Weighted clusters for the mixed-field Ising antiferromagnet on a six-coordinated hexagonal net, J = (1, 1, 1), g = 1.5, h = 1.5

Spins 1/2 with Pauli matrices X, Y, Z sit on an infinite six-coordinated hexagonal net. Its 3D cell has six sites (A1 to A6), and A6(1,1,0) is A6 shifted by (1,1,0) cells. Each cell's 18 bonds form three symmetry classes:
class 1, J₁ = 1: A1–A4, A1–A6(1,1,0), A2–A3, A2–A6(0,1,0), A3–A5(−1,0,1), A4–A5 (making chains)
class 2, J₂ = 1: A1–A2, A1–A5(0,1,0), A2–A5(0,1,1), A3–A4(0,0,1), A3–A6, A4–A6 (making chains)
class 3, J₃ = 1: A1–A1(1,1,0), A2–A2(0,1,0), A3–A3(1,1,0), A4–A4(0,1,0), A5–A5(1,0,0), A6–A6(1,0,0) (making chains)
H = Σ J ZᵢZⱼ − h Σ Xᵢ − g Σ Zᵢ counts each bond once, with g = 1.5 and h = 1.5. Bound the ground-state energy per site, e.

Bounds are rounded outwards (lower ones down, upper ones up). Unless stated otherwise, gaps and percentages come from the printed numbers.

Let z₁, z₂, z₃ be the means of ⟨ZZ⟩ over each class, x that of ⟨X⟩ over the sites and m that of ⟨Z⟩ over the sites. Then e = z₁ + z₂ + z₃ − 1.5 x − 1.5 m. A site's X term anticommutes with its half of its bonds plus its Z term, of norm 4.5. Their squares add, so e ≥ −√(1.5² + 4.5²) ≥ −4.7435.

Any state bounds e from above. These repeat a unit along the given cell vectors, perhaps with commuting or disjoint gates on top, so that interval arithmetic can evaluate them on the infinite lattice.
optimized unit | repeated by | e ≤
24 unentangled spins | (2,0,0) (1,0,−1) (0,2,0) | −2.2001
24 spins with 72 commuting gates exp(−iθSᶻSᶻ), one a bond, in local axes | (2,0,0) (1,0,−1) (0,2,0) | −2.2289
one 16-site and one 8-site cluster | (2,0,0) (1,0,−1) (0,2,0) | −2.2223
one 16-site and one 8-site cluster joined by three 4-site and four 3-site gates | (2,0,0) (1,0,−1) (0,2,0) | −2.2272

For Anderson's cluster bound, spread one cell's total couplings, 6 for z₁, 6 for z₂, 6 for z₃, −9 for x and −9 for m, over the matching terms in a cluster, to make an operator W. Averaged over its symmetry copies, ⟨W⟩ = 6e in the ground state, so e ≥ λ/6 for its lowest eigenvalue λ. The weights can be tuned, and other terms added with weights that cancel over equivalent places, since neither changes that average. These are four of 34 clusters tried with tuned weights, each the best trade-off of bound and simplicity in its size range, except IV, picked as a weaker contrast:
I, a pentagon with one of its 18 neighbours: A1, A2, A2(0,−1,0), A6, A4, A1(−1,−1,0)
II, a square with four of its 16 neighbours: A1, A4, A6, A1(−1,−1,0), A2, A5(−1,0,0), A5, A2(0,−1,0)
III, a square with six of its 16 neighbours and one further site: A1, A4, A6, A1(−1,−1,0), A5, A2(0,−1,0), A1(0,−1,0), A2, A5(−1,0,0), A4(0,−1,0), A6(1,0,0)
IV, a class-3 bond with six of its ten neighbours and three further sites: A1, A1(1,1,0), A4(1,1,0), A6(1,1,0), A5(0,1,0), A2(1,1,0), A4, A6(2,2,0), A4(0,1,0), A6(1,2,0), A1(0,1,0)

The table has certified lower bounds on e, with the number of free weights in brackets. The gap is from a row's best bound to the best trial state's energy, relative to that energy's magnitude, 2.2289.
cluster | sites | bonds by class | equal weights | tuned weights | added pair terms | added three-site terms | gap | seconds
I | 6 | 3+2+2 | −2.9025 | −2.6437 (14) | −2.4599 (54) | −2.4502 (160) | 9.9% | 1
II | 8 | 4+3+3 | −2.6377 | −2.5520 (9) | −2.4496 (38) | −2.4410 (116) | 9.5% | 6
III | 11 | 6+5+5 | −2.6931 | −2.5008 (16) | −2.4005 (82) | not run | 7.7% | 15
IV | 11 | 8+3+3 | −3.1469 | −2.8576 (15) | −2.3809 (87) | not run | 6.8% | 13
On IV, tuned weights close 32% of the gap from −3.1469 and added pair terms 52%.

Number the sites of II from 1 to 8. Each row's terms share its weight evenly.
for | terms | equal weight | mean in a ground state of that W | tuned weight
z₁ | 1–2, 3–4 | 3 | −0.775 | 3.3
z₁ | 2–7, 3–8 | 3 | −0.078 | 2.7
z₂ | 1–5, 4–6 | 4 | −0.673 | 4.7
z₂ | 2–3 | 2 | −0.798 | 1.3
z₃ | 1–4 | 2 | −0.851 | 2.4
z₃ | 5–8, 6–7 | 4 | −0.256 | 3.6
x | 1, 4 | −2.25 | 0.353 | −4.1
x | 2, 3 | −2.25 | 0.462 | −1.9
x | 5, 6 | −2.25 | 0.620 | −2.7
x | 7, 8 | −2.25 | 0.757 | −0.3
m | 1, 4 | −2.25 | 0.035 | −3.8
m | 2, 3 | −2.25 | 0.031 | −2
m | 5, 6 | −2.25 | 0.053 | −2.1
m | 7, 8 | −2.25 | 0.468 | −1.1
Equal weights let z₁ be −0.775 on 1–2 but −0.078 on the equivalent 2–7. Tuning gives these two terms the weights 1.7 and 1.4, and both means become −0.398 in a mixture of the tuned W's lowest states. With these rounded weights, interval Cholesky factorization proves W ≥ −15.3141, so e ≥ −2.5524. The table's −2.5520 comes from a separate certificate, with the weights tuned to seven decimals.

That optimum still tells apart operators that the lattice makes equivalent. Added terms equalize the sets (a), (b) and (c) in turn, each the best of up to four tried, using three of the 29 further free weights.
set | added terms | mean just before its turn | weight
(a) | Z₁Z₃, Z₂Z₄ | 0.305 | 2.79
(a) | Z₂Z₆, Z₃Z₅ | 0.027 | −2.79
(b) | Y₁Y₃, Y₂Y₄ | 0.007 | 0.81
(b) | Y₂Y₆, Y₃Y₅ | −0.171 | −0.81
(c) | X₁X₅, X₄X₆ | 0.456 | −0.39
(c) | X₂X₃ | 0.633 | 0.39
The 14 earlier weights are now 6.06, −0.06, 4.17, 1.83, 5.6, 0.4, −6.25, −1.83, −0.89, −0.03, −5.87, −2.26, −0.75, −0.12. With this rounding, W ≥ −14.7691, so e ≥ −2.4616, a gain of 0.0908. With unrounded weights, the three steps bring 76%, 17% and 7% of the gain. The table's −2.4496 comes from a separate certificate, with all 38 free weights tuned to seven decimals.

The best lower bound is the table's entry for IV with added pair terms, whose certificate isn't printed. So −2.3809 ≤ e ≤ −2.2289, which is 0.0288 to 0.1808 below the unentangled state's −2.2001.
uncertified mean | optimum of cluster IV | best trial state | difference × coefficient in e
z₁ | −0.2736 | −0.2687 | 0.0049
z₂ | −0.4212 | −0.4288 | −0.0076
z₃ | −0.5647 | −0.5768 | −0.0121
x | 0.6251 | 0.5239 | 0.1518
m | 0.1225 | 0.1125 | 0.0150
The last column adds up to 0.1520, which is cluster IV's gap.

Retuning cluster III, without added terms, at other values of h gives these bounds, beside some of its uncertified means:
h | e ≥ | x
0 | −1.9286 | 0.00
0.5 | −2.0296 | 0.32
1 | −2.2306 | 0.48
2 | −2.8268 | 0.70
2.5 | −3.1949 | 0.77
3.5 | −4.0179 | 0.87
Used as a trial state at another h, the original ground state has energy e + (−x)(h − 1.5), which can't be below that row's bound. Since e ≤ −2.2289, h = 3.5 gives x ≤ (−4.0179 + 2.2289)/(−2) ≤ 0.895 and h = 0 gives x ≥ (−1.9286 + 2.2289)/1.5 ≥ 0.200.